Vibrational levels v = 0 to 5 of ²³Na¹⁴N⁻

The ⁴Σ⁻ state of ²³Na¹⁴N⁻, not rotating and with electron spin ignored, is modelled in cm⁻¹ on the whole line by

H = −5.598 d²/dx² + V, V = 4547y² + 490y³ + 290y⁴ + 240y⁵ + 170y⁶, y = 1 − e⁻ˣ < 1.

Here x = 1.7(r − 2.339) for a bond length r in Å, and the reduced mass 8.7024 u gives the kinetic coefficient K = 5.598. V was fitted to B3LYP/def2-TZVPPD energies from 2.03 to 2.98 Å (rms error 0.3 cm⁻¹ about its unrounded minimum) and made to keep a single well outside that range; the rounded numbers define H.

Enclose the eigenvalues E₀ < … < E₅. Could a single Morse curve have these 6 levels? All claims are about this model, not about experiment.

Bounds, including derived ones and any figure marked "at least", are rounded outwards (lower ones down, upper ones up). Unless stated otherwise, widths and differences come from the printed numbers.

A lower bound on E₅ from a trial function needs one on E₆ first. The Morse curve M = 4540(y + 0.026)² − 59 lies under V, since V − M ≈ 55.93 − 236.1y + 7y² + 490y³ + 290y⁴ + 240y⁵ + 170y⁶ is never negative for y ≤ 1 (Sturm's theorem). Its levels, 327.131(v + ½) − 5.598(v + ½)² − 59, are lower bounds by the min–max principle: E₀ ≥ 103.1, E₁ ≥ 419.1, E₂ ≥ 723.8, E₃ ≥ 1017.3, E₄ ≥ 1299.7, E₅ ≥ 1570.8 and E₆ ≥ 1830.8.

As trial functions take φ_v = exp(−(28.85 − v)x − 29e⁻ˣ) L_v^(57.7 − 2v)(58e⁻ˣ), with L a Laguerre polynomial. They are the eigenfunctions of a Morse curve close to 4707.9(y + 0.0121)², and their mean energies ε and variances σ² are rational. Kato's inequalities, ε − σ²/(β − ε) ≤ E_v ≤ ε + σ²/(ε − α) for E_(v−1) ≤ α < ε < β ≤ E_(v+1), pass each level's best bound so far to its neighbour. Going down, the first step is 1628.398 − 727.92/(1830.8 − 1628.398) for E₅. Going up from E₀ ≤ 158.97, the first step is 469.175 + 321.03/310.205 for E₁.

v | ε | σ² | lower | upper
0 | 158.962 | 147.3 | 158.48 | 158.97
1 | 469.175 | 321.03 | 468.10 | 470.22
2 | 771.128 | 320.69 | 770.03 | 772.20
3 | 1064.930 | 280.8 | 1063.94 | 1065.89
4 | 1350.665 | 359.09 | 1349.35 | 1351.93
5 | 1628.398 | 727.92 | 1624.80 | 1631.04

Lehmann's method uses all functions at once: if (H − λ)(H − 1830.8) is negative on a j-dimensional space, at least j levels lie between λ and 1830.8, and as at most 6 lie below that, E_(6−j) > λ. Take exp(−(23.85 + k)x − 29e⁻ˣ) for k = 0, …, N − 1, which span φ₀ to φ₅ at N = 6. With Ritz values from above, the widths, in parts per million of the fundamental (310.6 cm⁻¹), are as follows. The first row is the table above, and the others are taken before rounding. Only the first row's time includes optimizing the exponents.

functions | E₀ | E₁ | E₂ | E₃ | E₄ | E₅ | time
one each | 1600 | 6800 | 7000 | 6300 | 8300 | 20000 | 600 ms
N = 6 | 0.37 | 11 | 150 | 750 | 2000 | 9900 | 7 ms
N = 10 | <0.001 | <0.001 | 0.0064 | 0.088 | 3.6 | 350 | 8 ms
N = 14 | <0.001 | <0.001 | <0.001 | <0.001 | 0.0032 | 0.57 | 10 ms

Combining the same 6 functions divides the width by 4300 for E₀, and by 2.0 for E₅. For v = 2 and 3, ε is provably below E_v (by up to 0.098), so the mean alone would have been a false upper bound. The best of these enclosures for ²³Na¹⁴N⁻, rounded outwards, are:

v | E_v | E_v − 2E_(v−1) + E_(v−2)
0 | [158.51990, 158.51991] | –
1 | [469.09476, 469.09477] | –
2 | [771.22561, 771.22562] | [−8.44403, −8.44399]
3 | [1064.96053, 1064.96054] | [−8.39595, −8.39591]
4 | [1350.32737, 1350.32738] | [−8.36810, −8.36806]
5 | [1627.33592, 1627.33610] | [−8.35831, −8.35810]

A Morse spectrum has equal second differences, so these levels are not one. Extrapolating it from the lowest three gives 10E₂ − 15E₁ + 6E₀ for v = 5. That lies in [1626.95395, 1626.95426], and is too low by at least 0.38 cm⁻¹.

Gaps and ratios use the printed bounds unless stated. Intermediate decimals and uncertified values are each rounded from full precision.